The third ⁴P° level of Fe²³⁺, by projecting the repulsion

Fe²³⁺ has three electrons around a clamped point nucleus of charge Z = 26. In the continuum, H = Σᵢ(pᵢ²/2 − 26/rᵢ) + Σᵢ<ⱼ 1/rᵢⱼ hartree. The sector ⁴P° has spin 3/2, L = 1 and odd parity, with multiplets at E₁ ≤ E₂ ≤ …. Enclose E₃.

Bounds and ranges are rounded outwards (lower ends down, upper ends up), with the blocks' levels rounded down. The shares kept and each step's gap come from the printed numbers.

Without repulsion the orbitals lie at −338/n², and ⁴P° begins with 1s2s2p at −507; 1s2s3p, 1s2p3s and 1s2p3d at −460.056. So E₃ ≥ −460.056. As Z → ∞ the third level becomes 96.9% 1s2p3s, 2.4% 1s2p3d and 0.7% 1s2s3p. The hydrogenic Slater integrals of 1s2p3s, in units of Z, are F⁰ = 59/243, G¹ = 112/2187 for 1s2p; F⁰ = 815/8192, G⁰ = 189/32768 for 1s3s; F⁰ = 33889/390625, G¹ = 92016/9765625 for 2p3s.

For a projector P on pair functions, Cauchy–Schwarz gives 1/r₁₂ ≥ P(P r₁₂ P)⁻¹P (Bazley). With a single function this replaces ⟨1/r₁₂⟩ by 1/⟨r₁₂⟩. At Z = 26 the three pairs of 1s2p3s ⁴P° are:
pair | number | ⟨1/r₁₂⟩ | ⟨r₁₂⟩ | share kept
1s2p ³P° | 1 | F⁰ − G¹/3 = 5.869 | 0.2070 | 82%
1s3s ³S | 1 | F⁰ − G⁰ = 2.437 | 0.5235 | 78%
2p3s ³P° | 1 | F⁰ − G¹/3 = 2.174 | 0.5559 | 83%
Summed over pairs, that keeps 8.54 of a repulsion of 10.5. With 1s2p3d and 1s2s3p mixed in, the first-order repulsion is 0.40255Z = 10.5.

Let P cover all pairs from 1s–3s, 2p–3p, 3d, so that an electron outside this set feels no repulsion. Lower all omitted orbitals of each l to the first of them, written for instance ≥4p (Fox). This comparison Hamiltonian splits into blocks. The inner block, with all three in the set, has 16 states, starting at −494.558, −451.699 and −451.097. The others have infinitely degenerate levels. Here are the lowest few, one for each symmetry of the core, which is named by its largest component:
1s2s ³S + ≥4p: −418.190 − 338/16 ≥ −439.315
1s2p ³P° + ≥4s: −417.425 − 338/16 ≥ −438.550
1s3d ³D + ≥4p: −373.102 − 338/16 ≥ −394.227
1s + ≥4s, ≥4p: −338.000 − 338/16 − 338/16 ≥ −380.250
No such block undercuts −451.097, so E₃ ≥ −451.097.

Next we add hydrogenic shells or compact orbitals r^(l+j) exp(−20.8r), j = 0, 1, …, whose one-electron levels are also replaced by lower bounds. Compact (1,1) means one s and one p in all. At each step E₃ lies above the lesser of the two block columns, and below full CI in the same orbitals, all verified in interval arithmetic. Gaps are relative to 10.277, the best CI energy's rise above −460.056, and times leave out the integrals and the other moves.
step | added | states | inner block's third level | lowest other block | CI | gap | seconds | other moves tried, and their gaps
1 | 1s–3s, 2p–3p, 3d | 16 | −451.097 | ³S + ≥4p at −439.315 | −449.588 | 15% | 0.04 | –
2 | compact (1,1) | 42 | −450.303 | ³S + ≥4p at −438.890 | −449.629 | 6.6% | 0.01 | 4s, 4p: 12%
3 | compact (2,2,1) | 124 | −449.977 | ³S + ≥4p at −438.822 | −449.690 | 2.8% | 0.02 | 4s, 4p: 4.6%
4 | compact (3,3,2,1) | 320 | −449.868 | ³S + ≥4p at −438.805 | −449.733 | 1.3% | 0.07 | 4s, 4p: 1.7%; 4d: 2.7%
5 | compact (5,4,3,2) | 752 | −449.816 | ³S + ≥4p at −438.798 | −449.770 | 0.45% | 0.06 | 4s, 4p: 0.75%; 4d: 1.3%
6 | compact (7,6,5,4,3) | 2852 | −449.795 | ³S + ≥4p at −438.792 | −449.778 | 0.17% | 0.2 | 4s, 4p: 0.35%; 4d: 0.44%
7 | 4s, 4p | 3372 | −449.795 | ³P° + ≥4d at −437.841 | −449.779 | 0.16% | 0.2 | 4d: 0.17%
8 | 4d | 3825 | −449.795 | ³S + ≥5p at −431.187 | −449.779 | 0.16% | 0.3 | 5s, 5p: 0.16%
Thus −449.795 ≤ E₃ ≤ −449.779, from step 8.

These diagnostics are uncertified, and use unrounded values. The last CI state's repulsion of 10.1 comes mainly from the pair symmetries below. The fourth column is the share that the projection misses in each step's own CI state. The last is how far the third inner level, whichever state that then is, falls if this symmetry's repulsion is dropped.
symmetry | pairs | repulsion | missed at steps 1–8 | fall
³P° | 2.00 | 7.74 | 13%, 4.1%, 1.4%, 0.64%, 0.37%, 0.17%, 0.17%, 0.16% | 7.44
³S | 0.98 | 2.28 | 19%, 4.0%, 0.96%, 0.46%, 0.16%, 0.074%, 0.072%, 0.071% | 2.34
³D | 0.02 | 0.0664 | 15%, 15%, 3.6%, 0.90%, 0.33%, 0.049%, 0.049%, 0.040% | 0.562
In all 0.014 is missed, 89% of it in ³P° pairs, against a last gap of 0.016. Traces aside, the CI state (in brackets, the inner block's) has 1.976 (1.976) s, 1.000 (1.000) p and 0.024 (0.024) d electrons, and in unscreened orbitals it includes 95.9% (95.9%) 1s2p3s, 2.4% (2.4%) 1s2p3d, 0.77% (0.77%) 1s2s3p and 0.52% (0.52%) 1s2p4s.

The ⁴P° continuum starts at the lowest ³S level of Fe²⁴⁺, which a separate calculation puts in [−417.662, −417.661]. So E₃ is bound by 32.117 to 32.134 hartree (873.94 to 874.42 eV). Step 8's other eigenvalues put E₁ in [−493.056, −493.034] and E₂ in [−450.442, −450.430]. With the inner block's next level in place of its third, the lower bound on E₄ first clears −449.779 at step 2, with −449.626, and reaches −448.790 at step 8, which proves E₄ − E₃ ≥ 0.989.

Beyond first order, Δ = E₃ + (49/72)Z² − 0.40255Z lies in [−0.206, −0.189]. Projection and CI at other charges give:
Si¹¹⁺, Z = 14 (1s–4s, 2p–4p, 3d–4d + 25 compact): E₃ in [−127.9517, −127.9444], Δ in [−0.1986, −0.1912]
Ar¹⁵⁺, Z = 18 (1s–4s, 2p–4p, 3d–4d + 25 compact): E₃ in [−213.4545, −213.4448], Δ in [−0.2004, −0.1907]